Lowest level of an octomino with hard, attractive and free walls

· · A ·
B C D E
F G H ·

In the union of these 8 unit squares, a particle has the energy ∫|∇ψ|² + ∮αψ², so that ∂ψ/∂n + αψ = 0 on the boundary. Here α = 0 (free, or Neumann) along the bottom of FGH, the top of BC and the top of E; α = −1 along the left of A, the right of A and the top of A; and α = ∞ (hard, ψ = 0) on every other wall. Bound the lowest eigenvalue λ, in the continuum, and decide its sign. Also bound s = ∫ψ² over the walls with α = −1, for the normalized ground state.

Bounds are rounded outwards (lower ones down, upper ones up). Gaps and the bounds on s come from the printed numbers.

Along a straight run of squares, the energy per unit probability is at least the lowest level of an interval with the same length and end coefficients.

direction | runs | length | α at the ends | level ≥
along x | A | 1 | −1, −1 | −2.383
along x | BCDE | 4 | ∞, ∞ | 0.616
along x | FGH | 3 | ∞, ∞ | 1.096
along y | ADH | 3 | −1, 0 | −1.010
along y | BF, CG | 2 | 0, 0 | 0
along y | E | 1 | 0, ∞ | 2.467

No square's two runs are cheaper than A's, so slicing gives λ ≥ −3.393.

From above, try a piecewise bilinear ψ with these corner values:

 ·  · 16 16  ·
 0  0  3  3  0
 0  0  0  0  0
 0  0  0  0  ·

Summed over A to H, ∫|∇ψ|² = (1014 + 0 + 36 + 54 + 36 + 0 + 0 + 0)/6 = 190 and ∫ψ² = (3756 + 0 + 36 + 108 + 36 + 0 + 0 + 0)/36 = 328/3. The integral of ψ² is 1394/3 where α = −1. So λ ≤ −103/41 ≤ −2.512.

Hersch's method gives each shared edge its own number p, and adds p∫ψ² over that edge to the energy on one side and −p∫ψ² on the other, which changes nothing in total. Each square then separates into intervals with these Robin coefficients at their ends (α at walls), and λ is at least the lowest square's level. The table gives each interval's two coefficients and its ground state, with rounded constants and coordinates measured within the square, and adds up the exact levels, each rounded down.

square | x ends: ground state | y ends: ground state | level ≥
A | (−1, −1): cosh(1.54x − 0.77) | (2.4, −1): sinh(0.831y + 0.36) | −2.383 − 0.692 = −3.075
B | (∞, −1.9): sinh(1.80x) | (0.5, 0): cos(0.653(1−y)) | −3.236 + 0.426 = −2.810
C | (1.9, −2): cosh(2.00x + 1.8) | (1.9, 0): cos(1.06(1−y)) | −4.008 + 1.126 = −2.882
D | (2, 2.3): cos(1.76x − 0.85) | (2.3, −2.4): cosh(2.40y + 1.9) | 3.112 − 5.765 = −2.653
E | (−2.3, ∞): sinh(2.25(1−x)) | (∞, 0): sin(πy/2) | −5.060 + 2.467 = −2.593
F | (∞, −1.7): sinh(1.55x) | (0, −0.5): cosh(0.772y) | −2.418 − 0.596 = −3.014
G | (1.7, 0): cos(1.03(1−x)) | (0, −1.9): cosh(1.97y) | 1.055 − 3.900 = −2.845
H | (0, ∞): cos(πx/2) | (0, −2.3): cosh(2.34y) | 2.467 − 5.489 = −3.022

Hence λ ≥ −3.075, set by A. Subdividing tightens this. Each row below uses the optimal p on its grid for the lower bound, and Rayleigh–Ritz with piecewise biquadratic functions for the upper one. The best trial state's kinetic energy is 2.17. Graded parts grow as 1:3:5:… from both ends.

parts per side | numbers p | functions | lower | upper | gap/kinetic energy | time
1 | 9 | 35 | −3.059 | −2.983 | 3.5% | 8 ms
2 equal | 50 | 135 | −3.055 | −3.002 | 2.4% | 20 ms
4 graded | 228 | 527 | −3.028 | −3.013 | 0.69% | 30 ms
8 graded | 968 | 2079 | −3.0194 | −3.0157 | 0.17% | 0.1 s
16 graded | 3984 | 8255 | −3.01703 | −3.01610 | 0.043% | 0.5 s

The attraction pulls λ below zero, which the bilinear trial state is the first to prove.

If α = −1 is changed to β, the old ground state shows that the new level is at most −3.01610 + (β + 1)s.

β | lower | upper | hence
−1.5 | −5.9595 | −5.9581 | s ≤ 5.89
−1.1 | −3.5500 | −3.5483 | s ≤ 5.34
−0.9 | −2.5128 | −2.5110 | s ≥ 5.03
−0.5 | −0.7659 | −0.7642 | s ≥ 4.50

The best biquadratic trial state has s = 5.19, with 48.0% along the top of A, 26.0% along the left of A and 26.0% along the right of A.